Sturmian bounds for H₇⁶⁺ as a piece of the triangular lattice

Nuclei 1–7, each of charge 1, are fixed in the xy plane at (0,1), (1,0), (1,2), (2,1), (3,0), (3,2) and (4,1), with x in units of 1.5 and y in units of 1.5√3. An electron in ℝ³, at distances r₁, …, r₇ from them, has H = −½Δ − 1/r₁ − … − 1/r₇ in atomic units. We enclose its ground energy E.

Bounds are rounded outwards (lower ones down, upper ones up), and the ratios Mv/v up for E's lower bound and down for its upper one. Gaps and percentages of −E come from the printed bounds.

The point group D₆h makes the sites within {1,2,3,5,6,7} equivalent. The table gives the distances Rᵢⱼ, the potential of the other charges Zⱼ, and ⟨H⟩ (rounded up) in each nucleus's own 1s orbital. Distances, overlaps and matrices are shown rounded, but used unrounded.
site | to 1 | to 2 | to 3 | to 4 | to 5 | to 6 | to 7 | Σ Zⱼ/Rᵢⱼ | 1s energy
1 | 0 | 3 | 3 | 3 | 5.20 | 5.20 | 6 | 1.55 | −2.04
4 | 3 | 3 | 3 | 0 | 3 | 3 | 3 | 2.00 | −2.48
Site 4 gives E ≤ −2.48, and merging all 7 units of charge gives E ≥ −24.5.

In the inner product of −½Δ + k²/2, k/rᵢ = Σₙ Pᵢₙ/n, where Pᵢₙ projects on the n² Sturmians of shell n about site i (hydrogen orbitals, all with exponent k). So H ≥ −k²/2 exactly when K = Σ ZᵢPᵢₙ/n is at most k (Birman–Schwinger). Past shell N, replacing 1/n by 1/(N+1) raises K and gives a lower bound on E, while replacing it by 0 gives an upper bound. As Σₙ Pᵢₙ = 1, either leaves a finite matrix.

For N = 1, K ≤ 3.5 + ½Σ ZᵢPᵢ₁, and that sum's nonzero eigenvalues are those of Mᵢⱼ = S(Rᵢⱼ)Zⱼ, with the overlap S(R) = (1+kR)e^(−kR). For a positive v, the top one lies between the least and greatest (Mv)ᵢ/vᵢ (Collatz–Wielandt). At k = 4.1, S(3) = 6.1×10⁻⁵ and the rest are under 0.0005. With v = 1 the greatest ratio is 1.001. So K ≤ 3.5 + 1.001/2 ≤ 4.1, and E ≥ −8.405.
For the upper bound, K ≥ Σ ZᵢPᵢ₁. At k = 1.32, S(3) = 0.095, S(5.20) = 0.0083 and S(6) = 0.0032. Here are M, with its columns summed over equivalent sites, and a v:
M | 1,2,3,5,6,7 | 4 | v | Mv/v
1 | 1.209 | 0.095 | 2 | 1.350
4 | 0.567 | 1 | 3 | 1.378
So K reaches 1.350 ≥ 1.32, and E ≤ −0.8712.

For N = 2, K ≤ 7/3 + Σ Zᵢ(2Pᵢ₁/3 + Pᵢ₂/6). The ground state is positive, hence symmetric, which leaves 5 functions: the 1s, the 2s and the 2p that points away from the centroid, each summed over equivalent sites and divided by the root of their number. With w = kR, overlaps along a bond are e^(−w) times −2w²/3 (1s, 2s), 1+w−2w²/3+w³/3 (2s, 2s), 2w(1+w)/3 (1s, facing 2p), w(1+w−w²)/3 (2s, facing 2p), 1+w−w³/3 (parallel 2pσ) and 1+w+w²/3 (2pπ). At k = 3.05, let G be the Gram matrix, and d be 3.05 − 7/3 divided by 2Zᵢ/3 or Zᵢ/6. Then G ≤ diag(d) proves K ≤ k.
G | 1s on 1,2,3,5,6,7 | 2s on 1,2,3,5,6,7 | 2p on 1,2,3,5,6,7 | 1s on 4 | 2s on 4 | d
1s on 1,2,3,5,6,7 | 1.002 | −0.012 | −0.007 | 0.003 | −0.015 | 1.075
2s on 1,2,3,5,6,7 | −0.012 | 1.045 | 0.024 | −0.015 | 0.055 | 4.3
2p on 1,2,3,5,6,7 | −0.007 | 0.024 | 1.019 | −0.016 | 0.058 | 4.3
1s on 4 | 0.003 | −0.015 | −0.016 | 1.000 | 0.000 | 1.075
2s on 4 | −0.015 | 0.055 | 0.058 | 0.000 | 1.000 | 4.3
diag(d) − G has the positive pivots 0.0728, 3.25, 3.28, 0.0748 and 3.29, so E ≥ −4.65125.

More shells, with k tuned, give these bounds in interval arithmetic. Only functions invariant under D₆h are needed, as the ground state is positive.
N | functions | tail 7/(N+1) | lower | upper | gap/(−E) | time
1 | 2 | 7/2 | −8.01 | −0.89 | 282% | 10 ms
2 | 5 | 7/3 | −4.51 | −1.26 | 129% | 10 ms
3 | 11 | 7/4 | −3.20 | −1.69 | 60% | 10 ms
4 | 19 | 7/5 | −2.72 | −2.06 | 26% | 10 ms
6 | 46 | 1 | −2.559 | −2.468 | 3.6% | 20 ms
8 | 92 | 7/9 | −2.539 | −2.509 | 1.2% | 20 ms
12 | 257 | 7/13 | −2.5304 | −2.5214 | 0.36% | 70 ms
16 | 552 | 7/17 | −2.5285 | −2.5247 | 0.15% | 0.3 s
20 | 1013 | 1/3 | −2.5279 | −2.5257 | 0.087% | 1.2 s
From N = 12 to 20 the gap falls like N^−2.8. The upper bound passes site 4's −2.48 by N = 8. An uncertified Ritz calculation in 301 Gaussians gives −2.5269.

A cut only misprices the weight beyond it. Here, uncertified, are the N = 20 trial state's weights ⟨Pᵢₙ⟩ in percent, the Gaussians' ⟨1/rᵢ⟩ = −∂E/∂Zᵢ, and the same derivative of the N = 2 lower bound.
site | n=1 | 2 | 3 | 4 | 5 | 6 | n>6 | ⟨1/rᵢ⟩ | at N=2
1 | 2.2 | 5.8 | 15.6 | 27.9 | 27.0 | 12.9 | 8.6 | 0.348 | 1.22
4 | 48.3 | 31.2 | 12.9 | 5.1 | 1.3 | 0.2 | 1.0 | 0.944 | 1.63
So ⟨−½Δ⟩ ≈ −2.527 + 6×0.348 + 0.944 ≈ 0.51. Cutting only some sites from 16 shells to 2 drops the lower bound from −2.529 to −4.501 for {1,2,3,5,6,7} (78% of −E) and −2.545 for {4} (0.63%).

Multiplying every length by t, at N = 16, with the nuclear repulsion U ≥ 5.654/t:
t | E | gap/(−E) | E + U at least
0.25 | [−7.3675, −7.3659] | 0.022% | 15.2
0.5 | [−4.3971, −4.3951] | 0.046% | 6.91
0.75 | [−3.1857, −3.1831] | 0.082% | 4.35
1 | [−2.5285, −2.5247] | 0.15% | 3.12
1.25 | [−2.1204, −2.1146] | 0.27% | 2.40
1.5 | [−1.8465, −1.8378] | 0.47% | 1.92
2 | [−1.510, −1.492] | 1.2% | 1.31